Error bounds on the dipole moment μ_z of N,N-dimethylformamide

N,N-Dimethylformamide, C₃H₇NO, has the SMILES CN(C)C=O, whose order numbers its heavy atoms. The conformer taken has these (x, y, z) in Å and their images under x → −x: C1 (0, −0.03, 1.38), N2 (0, 0.14, −0.07), C3 (0, −1.05, −0.89), C4 (0, 1.40, −0.61), O5 (0, 2.45, 0.02), H on C1 (−0.89, −0.58, 1.70), H on C1 (0, 0.96, 1.83), H on C3 (−0.89, −1.66, −0.70), H on C3 (0, −0.76, −1.95), H on C4 (0, 1.37, −1.71). Ĥ is the Coulomb Hamiltonian of 26 electrons (14 more are frozen) in 15 orbitals: 8a′² 9a′² 10a′² 11a′² 1a″² 12a′² 13a′² 2a″² 14a′² 15a′² 3a″² 16a′² 4a″² of Hartree–Fock (RHF) in cc-pVDZ, and the lowest 2 of the 12 virtual combinations closest to the STO-3G space. Its rounded integrals define a finite-basis problem, not the continuum one. Energies are in mEh, with totals counted from E(RHF) = −247.008 Eh. The Fock levels are 8a′ −983 (33% on H), 9a′ −945 (25% on H), 10a′ −779 (33% on H), 11a′ −698, 1a″ −654, 12a′ −648 (42% on O5), 13a′ −579 (32% on O5), 2a″ −565 (46% on H), 14a′ −562 (37% on H), 15a′ −537 (37% on H), 3a″ −523 (44% on O5), 16a′ −421 (76% on O5), 4a″ −370 (54% on N2), 5a″ 282 (62% on C4) and 17a′ 522 (35% on C1). Percentages are uncertified weights of orbitals on atoms (all H together) and, below, of vectors in excitations i → a of the RHF determinant (only the largest are listed).

ψ is the lowest of 2150 ¹A′ states (in Cs), and A is the dipole moment μ_z, Σqz over all charges q, about the centre of nuclear charge (in D). Operators are projected on these states. Enclose ⟨A⟩ in ψ from the means E, a and standard deviations σ, Δ of Ĥ, A in trial states φ: the normalized Møller–Plesset wavefunctions through a given order. A sharp floor under the second level may be used. Bounds are rounded outwards. Widths are taken from the printed bounds; other table entries, intermediate steps and diagnostics use unrounded values.

As an exception, ratios quoted in the text come from the printed numbers. Bounds on sin θ and the margin after ± are rounded up, and the worst-case cos θ down.

The one-electron matrix of A has the rounded eigenvalues −8.55, −7.6, −7.58, −2.99, −0.76, −0.18, 0.25, 0.31, 0.89, 1.35, 2.81, 3.46, 3.74, 6.41, 7.55, and the frozen electrons add 2.54. Filling the unrounded ones from either end with 13 pairs gives A₋ = −27.2 ≤ A ≤ A₊ = 33.2. Shell by shell, RHF gives 2.538 (frozen electrons) − 2×1.159 (8a′) + 2×0.682 (9a′) + 2×0.742 (10a′) + 2×1.719 (11a′) − 2×0.372 (1a″) − 2×0.035 (12a′) + 2×0.450 (13a′) − 2×1.888 (2a″) + 2×0.608 (14a′) − 2×2.950 (15a′) − 2×0.226 (3a″) + 2×0.897 (16a′) − 2×0.237 (4a″) ≈ −1.00. The determinant's Δ² = 2×1.54² (13a′ → 17a′) + 2×1.42² (3a″ → 5a″) + 2×1.31² (15a′ → 17a′) + 2×1.25² (12a′ → 17a′) + 2×1.19² (14a′ → 17a′) + 2×0.841² (16a′ → 17a′) + … ≈ 4.48², and its σ² = 194² is 27% 3a″² → 5a″², 13% 4a″² → 5a″² and 6.7% 3a″ 4a″ → 5a″². The second ¹A′ level (88% 4a″ → 5a″), rounded down, is β = 354. A verified Cholesky factorization of Ĥ − β plus a rank-one term proves that only ψ lies below it (this step needs the whole matrix, and is not timed below).

Write ψ = φ cos θ + χ sin θ, with χ ⊥ φ. Any admixture of levels above β adds to the spread of φ's energy, so (Temple, Eckart) tan θ ≤ σ/(β − E), which for order 1 is 59.49/(354 + 26.5): at worst, sin θ = 0.1545 and cos θ = 0.9879. If B ⪰ 0 has mean b in φ, Cauchy–Schwarz gives ⟨B⟩ ≥ ⟨ψ|B|φ⟩²/b ≥ (b cos θ − Δ sin θ)²/b for a positive bracket (Weinhold). Here a = −0.98 and Δ = 4.326. For B = A + 27.2 the bracket is 26.22×0.9879 − 4.326×0.1545 = 25.23, so ⟨A⟩ ≥ −27.2 + 25.23²/26.22 ≈ −3.0. For B = 33.2 − A the bracket is 34.18×0.9879 − 4.326×0.1545 = 33.10, so ⟨A⟩ ≤ 33.2 − 33.10²/34.18 ≈ 1.2. Without Δ, the bound a ± (A₊ − A₋) sin θ = −0.98 ± 9.34 is 4.4 times as wide.

The same steps for each trial state, with the milliseconds taken to find it, give:
φ | dimension | ms | E | σ | a | Δ | sin θ ≤ | lower | upper
RHF | 1 | <0.1 | 0.0 | 194 | −1.00 | 4.48 | 0.481 | −10.7 | 10.6
order 1 | 196 | 3 | −26.5 | 59.5 | −0.98 | 4.33 | 0.155 | −3.0 | 1.2
order 2 | 2150 | 6 | −29.5 | 23.8 | −0.90 | 4.29 | 0.0621 | −1.6 | −0.2
order 3 | 2150 | 9 | −30.0 | 10.5 | −0.86 | 4.28 | 0.0273 | −1.12 | −0.59
order 4 | 2150 | 12 | −30.1 | 4.71 | −0.84 | 4.28 | 0.0123 | −0.96 | −0.73
order 6 | 2150 | 18 | −30.2 | 0.937 | −0.836 | 4.27 | 0.00245 | −0.858 | −0.815
order 8 | 2150 | 23 | −30.2 | 0.177 | −0.8354 | 4.27 | 0.000461 | −0.8394 | −0.8314

The RHF value, −1.00012, is first excluded by order 4, and order 8 proves that correlation in this space raises ⟨A⟩ by 0.1607 to 0.1688 D. ⟨A⟩ is negative, as order 2 is the first to prove. The width at order 8 is 4.8% of 0.165, the distance from RHF's −1.000 to the uncertified true −0.835.

Diagonalization (uncertified) gives E₀ = −30.17 and ⟨A⟩ = −0.83542, and locates the slack. For some of the trial states, the table compares the bound on sin θ that an exact E₀ would allow with the true value, and then shows what the error χ is made of and how much it changes ⟨A⟩:
φ | E − E₀ | Eckart's √((E − E₀)/(β − E₀)) | true sin θ | χ | cosine of χ and (A − a)φ | linear term, sin 2θ ⟨χ, Aφ⟩ | ⟨A⟩ − a
order 1 | 3.7 | 0.098 | 0.070 | 55% doubles | 0.23 | 0.14 | 0.14
order 2 | 0.67 | 0.042 | 0.032 | 50% singles | 0.22 | 0.060 | 0.060
order 3 | 0.13 | 0.019 | 0.015 | 53% singles | 0.18 | 0.023 | 0.023
order 4 | 0.026 | 0.0083 | 0.0065 | 52% singles | 0.14 | 0.0078 | 0.0078
order 6 | 0.00095 | 0.0016 | 0.0012 | 49% singles | 0.065 | 0.00067 | 0.00067

At order 2, the bound on sin θ is 1.9 times the truth: it allows for an error only 384 above E₀, while the root-mean-square excitation is 746.

With order 8's sin θ ≤ 0.000461, other observables are bounded too:
observable | range | RHF | a | Δ | lower | upper
occupation of 5a″, the number of electrons in that orbital | [0, 2] | 0 | 0.04527 | 0.291 | 0.04500 | 0.04554
spatial extent, Σr² over the 26 active electrons, about the centre of nuclear charge (in a₀²) | [294, 358.4] | 337.78 | 337.283 | 7.24 | 337.276 | 337.290

Varying C1–N2 (moving its two sides rigidly), with new orbitals, order 8 gives:
C1–N2 | β − E | σ | sin θ ≤ | range | a | Δ | lower | upper
1.30 Å | 376 | 0.260 | 0.000692 | [−20.8, 36.6] | −1.2373 | 3.44 | −1.2421 | −1.2325
1.46 Å | 384 | 0.177 | 0.000461 | [−27.2, 33.2] | −0.8354 | 4.27 | −0.8394 | −0.8314
1.70 Å | 378 | 0.432 | 0.00115 | [−32, 33.3] | −0.286 | 5.03 | −0.298 | −0.274
2.00 Å | 265 | 0.994 | 0.00376 | [−33.7, 37.3] | 0.302 | 5.44 | 0.260 | 0.344
2.30 Å | 181 | 2.17 | 0.0120 | [−35.1, 41.6] | 0.65 | 5.82 | 0.50 | 0.80

So ⟨A⟩ rises at each step from 1.30 Å to 2.30 Å, and it has opposite signs at 1.70 Å and 2.00 Å.